Building the Kantorovich potential of six electrons on 9 sites of a triangular lattice

A finite lattice model has six electrons, at most two per site. Along two unit vectors at 60°, the sites are A (3,0), B (2,1), C (1,2), D (2,2), E (3,2), F (0,3), G (1,3), H (0,4), J (1,4):

     A
    B
   C D E
  F G
   H J

The gate-screened pair energy 120(1/r − 1/√(r² + 9)) is rounded to w = 82, 35, 27, 15, 12, 8, 8 at squared distances r² = 1, 3, 4, 7, 9, 12, 13. A pair on one site has w = 120. The mean occupations are ρ = A 0.5, B 1, C 0.7, D 0.3, E 0.9, F 0.7, G 0.3, H 0.8, J 0.8. A plan is a mixture of configurations (lists of occupied sites) with these means, and V is the least mean repulsion of any plan. No quantum state with these occupations has less.

The pair energies are
    A   B   C   D   E   F   G   H   J
A 120  82  27  35  27  12  15   8   8
B     120  82  82  35  27  35  15  15
C         120  82  27  82  82  35  27
D             120  82  35  82  27  35
E                 120  15  35  15  27
F                     120  82  82  35
G                         120  82  82
H                             120  82
J                                 120

Given any potential u on the sites, call a configuration's repulsion minus its sum of u its net energy. If c is the lowest of the 1554 net energies, averaging gives V ≥ c + Σ u_i ρ_i. Start from the Hartree potential Σ_j w_ij ρ_j, rounded: u = A 221, B 328, C 360, D 365, E 255, F 317, G 381, H 309, J 283. The lowest is BBEFGJ, with c = 620 − 328 − 328 − 255 − 317 − 381 − 283 = −1272, so V ≥ −1272 + 1839.3 = 567.3.

If every lowest configuration has at most k electrons in a set S, but ρ(S) > k, raising u on S by δ gains δ(ρ(S) − k), until a fuller configuration ties. Each step scans many sets for an S with a large gain. It lists the configurations that are lowest, then one that ties with them soonest and its present net energy.
1. S = DEFH has ρ = 2.7 but gets 2 from BBEFGJ. BBEFGH has 3 there, at 655 − 328 − 328 − 255 − 317 − 381 − 309 = −1263, so δ = 9. Now u = (221, 328, 360, 374, 264, 326, 381, 318, 283), c = −1290, V ≥ 573.6.
2. S = AEFHJ has ρ = 3.7 but gets 3 from BBEFGH, BBEFGJ. ACCEHJ has 4 there, at 519 − 221 − 360 − 360 − 264 − 318 − 283 = −1287, so δ = 3. Now u = (224, 328, 360, 374, 267, 329, 381, 321, 286), c = −1299, V ≥ 575.7.
3. S = AEF has ρ = 2.1 but gets 2 from ACCEHJ, BBEFGH, BBEFGJ, BBEFHJ. ADDFFJ has 3 there, at 622 − 224 − 374 − 374 − 329 − 329 − 286 = −1294, so δ = 5. Now u = (229, 328, 360, 374, 272, 334, 381, 321, 286), c = −1309, V ≥ 576.2.
4. S = DEGHJ has ρ = 3.1 but gets 3 from ACCEHJ, ADDFFJ, BBEFGH, BBEFGJ, BBEFHJ. ACDEHH has 4 there, at 570 − 229 − 360 − 374 − 272 − 321 − 321 = −1307, so δ = 2. Now u = (229, 328, 360, 376, 274, 334, 383, 323, 288), c = −1315, V ≥ 576.4.

The lowest configurations can now be mixed into ρ, and such a plan attains the bound:
probability | configuration | repulsion | sum of u
0.3 | ACCEHJ | 519 | 1834
0.2 | BBEFGJ | 620 | 1935
0.2 | BBEFHJ | 560 | 1875
0.1 | ACDEHH | 570 | 1885
0.1 | ADDFFJ | 622 | 1937
0.1 | BBEFGH | 655 | 1970
Hence V = 0.3·519 + 0.2·620 + 0.2·560 + 0.1·570 + 0.1·622 + 0.1·655 = 576.4, which is 343.02 below the mean field, ½Σ_ij w_ij ρ_i ρ_j = 919.42. Relative to that 343.02, the gap was 2.7% initially, 0.82% after step 1, 0.20% after step 2 and 0.058% after step 3.

Other starting points would have given:
trial potential | u, rounded | lowest | V ≥ | gap
zero | 0, 0, 0, 0, 0, 0, 0, 0, 0 | AACEHJ | 473 | 30%
the Fermi–Amaldi potential, 5/6 of Σ_j w_ij ρ_j | 185, 273, 300, 305, 212, 264, 317, 257, 236 | ACCEHJ | 561.1 | 4.5%
the potential of ρ less the one unit of charge nearest the site (its own first) | 120, 208, 251, 272, 138, 208, 287, 196, 171 | ADDFFJ | 545.8 | 8.9%